Two proposed lower bounds for masses 9, 1 and 1 and charges −1, −1 and 2

In the 3D continuum (ħ = 1), three particles with masses 9, 1 and 1 and charges −1, −1 and 2 have
H = p₁²/18 + p₂²/2 + p₃²/2 + 1/r₁₂ − 2/r₁₃ − 2/r₂₃.
E is the bottom of the spectrum at zero total momentum, with no exchange symmetry imposed.
Test these claims.
(a) With reduced masses 0.9 and 1/2, the cross term p₁·p₂ vanishes for s orbitals and the repulsion is positive, so E ≥ −1.8 − 1.
(b) With reduced masses the bare state is exp(−1.8r₁₃ − r₂₃), where ⟨r₁₂⟩ ≤ 1.757. Bazley's projection gives E ≥ −2.8 + min(1/1.757, 3/4).

Final and intermediate bounds are rounded outwards (lower ones down, upper ones up) unless marked otherwise, with their coefficients rounded in the safe direction and the masses around a fixed centre up. The gap comes from the printed bounds.

1. A trial state. Any state's mean energy bounds E from above. Put r₁₂ = x + y, r₁₃ = x + z, r₂₃ = y + z, with volume r₁₂r₁₃r₂₃ dx dy dz. For the weight exp(−αx − βy − γz), let Π = αβγ. In units of 1/Π³, the overlap (the integral of 1) is 2(α + β + γ)(αβ + αγ + βγ) − 4Π, and the integral of 1/r₁₂ is 2α²β² + (α + β + γ)Π. By parts, ψ = e^(−F) has ⟨p²⟩ = ⟨∇²F⟩/2. Take ψ = exp(−r₁₂/2 − 7r₁₃/2 − r₂₃).
ψ² has (α, β, γ) = (8, 3, 9), Π = 216 and overlap 2·20·123 − 4·216 = 4056. 1/r₁₂ gives 2·24² + 4320 = 5472, 1/r₁₃ gives 2·72² + 4320 = 14688 and 1/r₂₃ gives 2·27² + 4320 = 5778.
Then p₁² gives (1/2)·5472 + (7/2)·14688 = 54144, p₂² gives (1/2)·5472 + 5778 = 8514 and p₃² gives (7/2)·14688 + 5778 = 57186. The kinetic energy is (1/18)·54144 + (1/2)·8514 + (1/2)·57186 = 35858 and the net attraction is −5472 + 2·14688 + 2·5778 = 35460.
Multiplying the exponents by λ gives ⟨H⟩ ≤ 8.8408λ² − 8.7426λ. At λ ≈ 0.4944, E ≤ −8.7426²/(4·8.8408) ≤ −2.161.

2. A bound that holds. Since p₃² = (p₁ + p₂)² = 0.31p₁² − 31p₂²/69 + (100/69)(0.69p₁ + p₂)², the kinetic energy is at least that of masses 2.38 and 1.82 around a fixed centre. Without 1/r₁₂ the ground state is exp(−4.76r₁₃ − 3.64r₂₃), at −4.76 − 3.64 = −8.4, and the next level is 2.73 higher. The bare ground state has ⟨r₁₂⟩ = 3/9.52 + 3/7.28 − (3·4.76² + 7·4.76·3.64 + 3·3.64²)/(2·8.4³) ≤ 0.5341, so by Cauchy–Schwarz 1/r₁₂ is at least 1/0.5341 times its projector. That lifts this one state and leaves the next level where it is.
E ≥ −8.4 + min(1/0.5341, 2.73) ≥ −6.528.

3. The claims.
(a) comes to −2.8, which the bounds here don't decide. The argument fails. The term p₁·p₂ takes both signs, and a correlated state can make it negative.
(b) comes to about −2.231, which the bounds here don't decide. The argument fails. That state isn't an eigenfunction without repulsion. The term p₁·p₂ takes both signs, and a correlated state can make it negative.

Result: −6.528 ≤ E ≤ −2.161. The gap is 202% of the trial state's total binding, 2.161.